Borromean windows of AAAAB and its parts, in two-Yukawa wells

Particles move in the three-dimensional continuum at zero total momentum, with H = Σkᵢpᵢ² + gΣxᵢⱼ v(rᵢⱼ), p = −i∇ and v(r) = exp(−2r)/r − exp(−r)/r. Here k = ħ²/2m is 1 for A and 1/2 for B, and x is 0 for AA and 1 for AB. Like particles are bosons. For AAB, AAAB and AAAAB, numbered as written, bound the critical g above which H has negative spectrum. Which can be bound while none of their parts is?

Bounds are rounded outwards (lower ones down, upper ones up). The table's ratios come from the printed bounds, and are also rounded outwards.

Counting nodes at zero energy shows that p² + gv first binds at g₀ ∈ [2.9232, 2.9233]. So a pair binds at g₀(kᵢ + kⱼ)/x, which is in [4.384, 4.385] for AB.
If the kinetic energy T is at least Σaᵢⱼpᵢⱼ², with each pᵢⱼ conjugate to rᵢⱼ, then H ≥ 0 for g ≤ g₀ min(a/x). The naive shares (kᵢ + kⱼ)/(number of bodies − 1) drop each pair's overall motion, and Hall and Post's (kᵢ + kⱼ)(mᵢ + mⱼ)/Σm do not. Better still, take a simplex with squared edges Dᵢⱼ, put (Dⱼₗ − Dᵢₗ)/2Dᵢⱼ of each spectator's pₗ into pᵢⱼ, match T whenever pᵢ = −pⱼ and the rest vanish, and tune D until a is nearly proportional to x. Shares and their equations are exact rationals, used unrounded, and decimals of a/x are rounded down. In the other direction, a trial state has negative energy above g = ⟨T⟩/⟨−Σxv⟩.

AAB. For AB, the naive a/x = 3/4 gives 2.192, and Hall and Post's 9/8 gives 3.288. Edges D₁₂ = 43 and D₁₃ = 26 give p₁₂ = (p₁ − p₂)/2 and p₁₃ = (p₁ − p₃)/2 − (17/52)p₂. Matching needs
a₁₂ + 1.3676 a₁₃ ≈ 2
(1/4) a₁₂ + 1.0300 a₁₃ ≈ 1.5
so T ≈ 0.01236 p₁₂² + 1.453 (p₁₃² + p₂₃²). Now a/x ≥ 1.453, and nothing binds up to 4.247. A Gaussian with ⟨r²⟩ ≈ (13.7, 8.26) has ⟨T⟩ ≤ 0.7942 and ⟨Σxv⟩ ≤ −0.1223, so its energy is negative from g = 6.494.

AAAB. For AB, the naive a/x = 1/2 gives 1.461, and Hall and Post's 9/10 gives 2.630. Edges D₁₂ = 67 and D₁₄ = 40 give p₁₂ = (p₁ − p₂)/2 and p₁₄ = (p₁ − p₄)/2 − (27/80)(p₂ + p₃). Matching needs
(3/2) a₁₂ + 1.4028 a₁₄ ≈ 2
(1/2) a₁₂ + 1.0528 a₁₄ ≈ 1.5
so T ≈ 0.001602 (p₁₂² + p₁₃² + p₂₃²) + 1.424 (p₁₄² + p₂₄² + p₃₄²). Now a/x ≥ 1.423, and nothing binds up to 4.159. A Gaussian with ⟨r²⟩ ≈ (13.8, 8.26) has ⟨T⟩ ≤ 1.165 and ⟨Σxv⟩ ≤ −0.1835, so its energy is negative from g = 6.349.

AAAAB. For AB, the naive a/x = 3/8 gives 1.096, and Hall and Post's 3/4 gives 2.192. Edges D₁₂ = 49 and D₁₅ = 29 give p₁₂ = (p₁ − p₂)/2 and p₁₅ = (p₁ − p₅)/2 − (10/29)(p₂ + p₃ + p₄). Matching needs
2 a₁₂ + 1.4275 a₁₅ ≈ 2
(3/4) a₁₂ + 1.0722 a₁₅ ≈ 1.5
so T ≈ 0.003045 (p₁₂² + p₁₃² + p₁₄² + p₂₃² + p₂₄² + p₃₄²) + 1.397 (p₁₅² + p₂₅² + p₃₅² + p₄₅²). Now a/x ≥ 1.396, and nothing binds up to 4.080. A Gaussian with ⟨r²⟩ ≈ (14.0, 8.26) has ⟨T⟩ ≤ 1.526 and ⟨Σxv⟩ ≤ −0.2447, so its energy is negative from g = 6.237.

Sums of correlated Gaussians (their number and time in brackets) give upper bounds. A cluster also has negative spectrum once any part of it does, which gives the better upper bound 4.385 for AAB (from AB). The last column is the critical g relative to the g at which one of the cluster's pairs first binds, so it is at most 1.
cluster | critical g ≥ | ≤, small basis | ≤, large basis | ratio
AAB | 4.247 | 4.396 (8, 0.1 s) | 4.388 (32, 1.1 s) | [0.968, 1.000]
AAAB | 4.159 | 4.474 (6, 0.2 s) | 4.384 (28, 2.3 s) | [0.948, 1.000]
AAAAB | 4.080 | 4.445 (6, 0.8 s) | 4.371 (28, 18 s) | [0.930, 0.998]
For AAB no window below the pair's 4.384 is proved. For AAAB no window below the pair's 4.384 is proved. AAAAB has negative spectrum before any pair does, but AAAB is only excluded up to 4.159, so which of them binds first is undecided.